Bounds from closed walks for the Hubbard model on the square lattice of plaquettes at n = 1

Spin-½ electrons move on an infinite two-dimensional lattice with sites A, B, C and D in each cell. Each cell's bonds, with the far end's cell offset in brackets, are of two types:
  α (in plaquettes): A–B, A–C, B–D, C–D, with t = 1
  β (between plaquettes): B–A(1,0), D–C(1,0), C–A(0,1), D–B(0,1), with t = 0.5
Each site has four bonds.

  H = −Σ_bonds t T_ij + Σ_sites U d_i,

with T_ij = Σ_σ (c†_iσ c_jσ + h.c.), n_i = n_i↑ + n_i↓ and d_i = n_i↑ n_i↓. Here U = 6. There is n = 1 electron per site, and e is the ground-state energy per site. What do closed walks prove about e and ⟨d⟩?

Bounds are rounded outwards (lower ones down, upper ones up). Gaps come from the printed bounds, as does the percentage after “at least”, which is rounded down.

The Langer–Mattis bound. The lattice is bipartite, with A and D on one side and B and C on the other, so averaging over particle–hole conjugation makes every ⟨n_iσ⟩ = ½. Then b_iσ = (2n_i,−σ − 1)c_iσ has {b, b†} = 1 and ⟨{c, b†}⟩ = 0, so c and b obey Pauli's principle as two orbitals would. Since d = (c†b + b†c)/4 + n_σ/2, H is quadratic in them apart from U/4 per site, and a level ε of the hopping matrix gives the block [[ε, 0.75], [0.75, 0]] for each spin. Filling the negative levels gives
  e ≥ 1.5 − avg √(ε² + 2.25),
where avg is the mean over that matrix's spectrum. The Fermi sea in a staggered magnetic field ±Δ has ⟨d_i⟩ = ¼ − m_i², m_i being its staggered shift of ⟨n_i↑⟩. With |U|m² ≥ 2Δm − Δ²/|U|,
  e ≤ 1.5 + Δ²/6 − avg √(ε² + Δ²).

At wave vector k the levels solve ε⁴ − (5 + 2 cos k₁ + 2 cos k₂)ε² + 1 + 0.5 cos 2k₁ − cos(k₁ + k₂) − cos(k₁ − k₂) + 0.5 cos 2k₂ = 0. Let w count the walks of j steps to each site, weighted by the product of their t. Then Σw², averaged over the start, is M_2j = avg ε^2j.
  From A (and likewise B, C and D), by j:
    1: 1 on B, C; 0.5 on B(−1,0), C(0,−1). Σw² = 2.5.
    2: 2.5 on A; 2 on D; 1 on D(−1,0), D(0,−1); 0.5 on D(−1,−1), A(−1,0), A(0,−1), A(0,1), A(1,0). Σw² = 13.5.
    3: 5.25 on B, C; 3 on B(−1,0), C(0,−1); 1.5 on C(−1,0), B(0,−1), B(0,1), C(1,0); 0.75 on B(−1,−1), C(−1,−1), B(−1,1), C(1,−1); 0.5 on C(0,1), B(1,0); 0.25 on B(−2,0), C(0,−2). Σw² = 85.
    4: 13.5 on A; 12 on D; 7.5 on D(−1,0), D(0,−1); 5 on 4 sites; 4.5 on D(−1,−1); 2 on D(0,1), D(1,0); 1.5 on 4 sites; 1 on 4 sites; 0.5 on D(−2,−1), D(−1,−2); 0.25 on 4 sites. Σw² = 580.75.
    5: 31.75 on B, C; 21.5 on B(−1,0), C(0,−1); 13.75 on 4 sites; 8.75 on 4 sites; 7.625 on C(0,1), B(1,0); 4 on B(−2,0), C(0,−2); 2.5 on 4 sites; 1.25 on 8 sites; 0.625 on 4 sites; 0.25 on C(0,2), B(2,0); 0.125 on B(−3,0), C(0,−3). Σw² = 4190.625.
    6: 85 on A; 77.25 on D; 55.5 on D(−1,0), D(0,−1); 41.625 on 4 sites; 39 on D(−1,−1); 23.25 on D(0,1), D(1,0); 18.75 on 4 sites; 15.375 on D(−1,1), D(1,−1); 12.75 on D(−2,0), D(0,−2); 8.25 on D(−2,−1), D(−1,−2); 5.625 on 4 sites; 5 on D(1,1); 2.5 on D(−2,1), D(1,−2); 1.875 on 8 sites; 1.5 on D(0,2), D(2,0); 1.25 on D(−2,−2); 0.75 on 4 sites; 0.375 on D(−3,−1), D(−1,−3); 0.125 on 4 sites. Σw² = 31426.875.
So M_2 = 2.5, M_4 = 13.5, M_6 = 85, M_8 = 580.75, M_10 = 4190.625 and M_12 = 31426.875.

In x = ε², the square root has negative even derivatives and positive odd ones. So Gauss's quadrature overestimates its mean, and Radau's, with an extra node at x = 0, underestimates it.
  One Gauss node, at M_2: e ≥ 1.5 − √(2.5 + 2.25) ≥ −0.6795.
  One Radau node, at M_4/M_2 = 5.4 with weight M_2²/M_4 = 25/54, and Δ = 2.7: 1.5 + 1.215 − (29/54) × 2.7 − (25/54)√(5.4 + 7.29) gives e ≤ −0.3842.
More nodes are zeros of the orthogonal polynomials P_(j+1) = εP_j − a_j P_(j−1), with a_j = 2.5, 2.9, 242/145, 21005/7018, ≈2.0869, ≈2.0120. Numbers marked ≈ are rounded from exact fractions, which the later steps use. Each sum is of weight × square root, and its bound is certified from unrounded values.
  Gauss, to M_6: 29x² − 205x + 121 = 0 at 0.65001 and 6.41895; 0.67932 × 1.70294 + 0.32068 × 2.94431 ≈ 2.10102, so e ≥ −0.6011.
  Radau, to M_8, Δ = 2.6: 242x² − 2435x + 4921 = 0 at 2.80026 and 7.26172; 0.42684 × 2.60000 + 0.37255 × 3.09197 + 0.20061 × 3.74456 ≈ 3.01289, so e ≤ −0.3862.
  Gauss, to M_10: 8402x³ − 102075x² + 294801x − 73160 = 0 at 0.27348, 4.08918 and 7.78623; 0.54596 × 1.58855 + 0.32041 × 2.51777 + 0.13363 × 3.16800 ≈ 2.09734, so e ≥ −0.5974.
  Radau, to M_12, Δ = 2.6: 4960x³ − 70238x² + 274445x − 246119 = 0 at 1.27585, 4.82580 and 8.05924; 0.35194 × 2.60000 + 0.26959 × 2.83476 + 0.27653 × 3.40379 + 0.10194 × 3.84958 ≈ 3.01294, so e ≤ −0.3862.
Walks of 16 or 24 steps give −0.5972 ≤ e ≤ −0.3862, and of 32 steps give −0.5971 ≤ e ≤ −0.3862, in <0.1 s. By Radau's rule the lower formula is at most −0.5970.

Anderson's bound instead spreads one cell of H − μN over equivalent terms of an operator h on the sites A00 B00 C00 D00 B01 C10, numbered from 1, and takes its lowest level over all particle numbers. Sites are named by position, so B10 is site B of cell (1,0). The best weights, at μ = 2.91, round to
  h = −0.91(T_12 + T_13)/2 − 3.09(T_24 + T_34)/2 − 2(T_45 + T_46)/2 + 1.65 d_1 + 4.76(d_2 + d_3)/2 + 17.07 d_4 + 0.52(d_5 + d_6)/2 − 0.77 n_1 − 2.26(n_2 + n_3)/2 − 8.47 n_4 − 0.14(n_5 + n_6)/2.
With 0, 1, 2, … electrons the lowest levels are about 0.00, −9.28, −11.99, −12.88, −13.68, −13.981, −14.014, −13.86, −13.44, −12.52, −11.51, −8.69, 0.72. The proved minimum gives e ≥ [−14.0141 + 2.91 × 4]/4 ≥ −0.5936.
Below, U varies, and the best bounds' gap is relative to |upper bound|.
U | Langer–Mattis | cluster | upper bound | gap
1.5 | −0.9965 | −1.1728 | −0.9035 | 10%
3 | −0.8227 | −0.9253 | −0.6503 | 27%
6 | −0.5971 | −0.5936 | −0.3862 | 54%
12 | −0.3693 | −0.3073 | −0.2042 | 50%
24 | −0.2012 | −0.1488 | −0.1036 | 44%
The cluster is better at U = 6, 12 and 24. At large U the two formulas tend to −5/|U| and −2.5/|U|.

At U = 6, a matrix-product state of bond dimension 120 on independent strips improves the upper bound to −0.4387, so at least 24% of the gap between the two 32-step bounds lies on the upper side. Thus −0.5936 ≤ e ≤ −0.4387. The lower bound comes from the cluster, as worked above. Since e is concave in U with slope ⟨d⟩, the chord to U = 12 gives ⟨d⟩ ≥ (−0.3073 + 0.4387)/6 ≥ 0.021, and that to U = 1.5 gives ⟨d⟩ ≤ (−0.4387 + 0.9965)/4.5 ≤ 0.124. Uncertified, the lower formula's slope is 0.057, and the best trial state has 0.052.